A Bose mixture of 10 + 3 particles with masses 1 and 3

In the 3D continuum (ħ = 1), 10 bosons A of mass 1 and 3 bosons B of mass 3 attract through −g/r, with g = 3 for AA, 2 for BB and 1 for AB. Bound the lowest energy E at zero total momentum.

Final and intermediate bounds are rounded outwards (lower ones down, upper ones up). Gaps come from the printed bounds.

1. Sharing the kinetic energy. Give like pairs k = (pᵢ − pⱼ)/2, and unlike ones, with i in A, k = xpᵢ − ypⱼ, where x + y = 1. Each k is conjugate to its pair's separation, so if the kinetic energy is Σ ak², H is a sum of hydrogen atoms, each at least −g²/(4a). Let S and S′ be each species' sum of p², and ±Q its total momentum. Then Σ k² is (10S − Q²)/4 over AA, (3S′ − Q²)/4 over BB, and 3x²S + 10y²S′ + 2xyQ² over AB. Matching the kinetic energy fixes the three a. The best x below comes from a scan.
x = 3/4: (2/19)(10S − Q²)/4 + (2/19)(3S′ − Q²)/4 + (8/57)(27S/16 + 5S′/8 + 3Q²/8) = S/2 + S′/6,
so E ≥ −(45·3²/(2/19) + 3·2²/(2/19) + 30·1²/(8/57))/4 = −16701/16 ≥ −1044.
x = 5/8: (62/405)(10S − Q²)/4 + (14/405)(3S′ − Q²)/4 + (608/6075)(75S/64 + 45S′/32 + 15Q²/32) = S/2 + S′/6,
so E ≥ −(45·3²/(62/405) + 3·2²/(14/405) + 30·1²/(608/6075))/4 ≥ −824.

2. Local energy. For ψ > 0, E is at least the least Hψ/ψ (Barta). Take a product of e^(−cr) over pairs, with c = μg and μ the reduced mass. Every 1/r cancels, each pair leaves −c²/(2μ), and each angle leaves −w cos θ, with w the product of the corner's two c over its mass. Maximize each triangle's three angles together. With unit vectors eᵢ along the opposite sides, taken round the triangle, Σ wᵢ cos θᵢ = w₁w₂w₃(Σ 1/wᵢ² − |Σ eᵢ/wᵢ|²)/2. Drop the square, unless one 1/w outweighs the other two: then the maximum is on a line, the two larger w less the smallest. Here c = 3/2 for AA, 3 for BB and 3/4 for AB, and the pairs leave −45·(9/4) − 3·3 − 30·(3/8) = −243/2.
120 triangles AAA: w = 9/4, 9/4, 9/4 give at most 3·(9/4)/2 = 3.375
135 triangles AAB: w = 9/8, 9/8, 3/16 give at most 9/8 + 9/8 − 3/16 ≤ 2.063
30 triangles ABB: w = 9/16, 3/4, 3/4 give at most ((3/4)·(3/4)/(9/16) + (3/4)·(9/16)/(3/4) + (3/4)·(9/16)/(3/4))/2 ≤ 1.063
One triangle BBB: w = 3, 3, 3 give at most 3·3/2 = 4.5
So E ≥ −243/2 − 120·3.375 − 135·2.063 − 30·1.063 − 4.5 ≥ −842.

3. Product states. Any state bounds E from above, by −V²/(4T) after the best dilation, where V is its attraction and T its kinetic energy less the centre of mass's. N particles of mass m add N(1/m − 1/19)⟨p²⟩/2 to T. Clouds from e^(−ar) and e^(−br) have ⟨1/r₁₂⟩ = ab(a² + 3ab + b²)/(a + b)³, which is 5a/8 at a = b. For e^(−ar²/2) and e^(−br²/2) it's 2√(ab/(π(a + b))). T is 90/19 of an A's ⟨p²⟩ plus 8/19 of a B's.
With A in e^(−4r) and B in e^(−5r), T = (90/19)·16 + (8/19)·25 = 1640/19 and V = 135·5·4/8 + 6·5·5/8 + 30·4·5·(4² + 3·4·5 + 5²)/9³ ≥ 439.37. So E ≤ −439.37²/(4·(1640/19)) ≤ −559.
With A in e^(−r²) and B in e^(−3r²/2), T = 1.5·((90/19)·2 + (8/19)·3) = 306/19 and V = (2/√π)(135·√1 + 6·√(3/2) + 30·√1.2) ≥ 197.70. So E ≤ −197.70²/(4·(306/19)) ≤ −606.

Result: −824 ≤ E ≤ −606. Relative to the trial state's total binding, 606, the gaps are 72.3% (shared kinetic energy at x = 3/4), 36.0% (shared kinetic energy at x = 5/8) and 38.9% (local energy). Alone, each species' energy is at least −N²(N − 1)mg²/16 (Hall–Post), or −2025/4 − 27/2 in all, so mixing gains at least 86.

Second case. 10 bosons A of mass 1 and 3 bosons B of mass 3 attract through −g/r, with g = 4 for AA, 1 for BB and 2 for AB.

1. Sharing the kinetic energy.
x = 3/4: (2/19)(10S − Q²)/4 + (2/19)(3S′ − Q²)/4 + (8/57)(27S/16 + 5S′/8 + 3Q²/8) = S/2 + S′/6,
so E ≥ −(45·4²/(2/19) + 3·1²/(2/19) + 30·2²/(8/57))/4 = −15447/8 ≥ −1931.
x = 0.6: (134/841)(10S − Q²)/4 + (18/841)(3S′ − Q²)/4 + (475/5046)(1.08S + 1.6S′ + 0.48Q²) = S/2 + S′/6,
so E ≥ −(45·4²/(134/841) + 3·1²/(18/841) + 30·2²/(475/5046))/4 ≥ −1484.

2. Local energy. Here c = 2 for AA, 3/2 for BB and 3/2 for AB, and the pairs leave −45·4 − 3·(3/4) − 30·(3/2) = −909/4.
120 triangles AAA: w = 4, 4, 4 give at most 3·4/2 = 6
135 triangles AAB: w = 3, 3, 3/4 give at most 3 + 3 − 3/4 = 5.25
30 triangles ABB: w = 9/4, 3/4, 3/4 give at most ((9/4)·(3/4)/(3/4) + (9/4)·(3/4)/(3/4) + (3/4)·(3/4)/(9/4))/2 = 2.375
One triangle BBB: w = 3/4, 3/4, 3/4 give at most 3·(3/4)/2 = 1.125
So E ≥ −909/4 − 120·6 − 135·5.25 − 30·2.375 − 1.125 = −13827/8 ≥ −1729.

3. Product states. T is 90/19 of an A's ⟨p²⟩ plus 8/19 of a B's.
With A in e^(−4r) and B in e^(−5r), T = (90/19)·16 + (8/19)·25 = 1640/19 and V = 180·5·4/8 + 3·5·5/8 + 60·4·5·(4² + 3·4·5 + 5²)/9³ ≥ 625.63. So E ≤ −625.63²/(4·(1640/19)) ≤ −1133.
With A in e^(−r²) and B in e^(−3r²/2), T = 1.5·((90/19)·2 + (8/19)·3) = 306/19 and V = (2/√π)(180·√1 + 3·√(3/2) + 60·√1.2) ≥ 281.41. So E ≤ −281.41²/(4·(306/19)) ≤ −1229.

Result: −1484 ≤ E ≤ −1229. Relative to the trial state's total binding, 1229, the gaps are 57.1% (shared kinetic energy at x = 3/4), 20.7% (shared kinetic energy at x = 0.6) and 40.7% (local energy). Alone, each species' energy is at least −N²(N − 1)mg²/16 (Hall–Post), or −900 − 27/8 in all, so mixing gains at least 325.

Third case. 10 bosons A of mass 1 and 3 bosons B of mass 3 attract through −g/r, with g = 1 for AA, 3 for BB and 1 for AB.

1. Sharing the kinetic energy.
x = 3/4: (2/19)(10S − Q²)/4 + (2/19)(3S′ − Q²)/4 + (8/57)(27S/16 + 5S′/8 + 3Q²/8) = S/2 + S′/6,
so E ≥ −(45·1²/(2/19) + 3·3²/(2/19) + 30·1²/(8/57))/4 = −3591/16 ≥ −224.5.

2. Local energy. Here c = 1/2 for AA, 9/2 for BB and 3/4 for AB, and the pairs leave −45·(1/4) − 3·(27/4) − 30·(3/8) = −171/4.
120 triangles AAA: w = 1/4, 1/4, 1/4 give at most 3·(1/4)/2 = 0.375
135 triangles AAB: w = 3/8, 3/8, 3/16 give at most 3/8 + 3/8 − 3/16 = 0.5625
30 triangles ABB: w = 9/16, 9/8, 9/8 give at most 9/8 + 9/8 − 9/16 ≤ 1.688
One triangle BBB: w = 27/4, 27/4, 27/4 give at most 3·(27/4)/2 ≤ 10.13
So E ≥ −171/4 − 120·0.375 − 135·0.5625 − 30·1.688 − 10.13 ≥ −224.5.

3. Product states. T is 90/19 of an A's ⟨p²⟩ plus 8/19 of a B's.
With A in e^(−7r) and B in e^(−15r), T = (90/19)·49 + (8/19)·225 = 6210/19 and V = 45·5·7/8 + 9·5·15/8 + 30·7·15·(7² + 3·7·15 + 15²)/22³ ≥ 455.49. So E ≤ −455.49²/(4·(6210/19)) ≤ −158.6.
With A in e^(−r²/2) and B in e^(−2r²), T = 1.5·(90/19 + (8/19)·4) = 183/19 and V = (2/√π)(45·√(1/2) + 9·√2 + 30·√0.8) ≥ 80.544. So E ≤ −80.544²/(4·(183/19)) ≤ −168.3.

Result: −224.5 ≤ E ≤ −168.3. Relative to the trial state's total binding, 168.3, the gaps are 33.4% (shared kinetic energy at x = 3/4) and 33.4% (local energy). Alone, each species' energy is at least −N²(N − 1)mg²/16 (Hall–Post), or −225/4 − 243/8 in all, so mixing gains at least 81.6.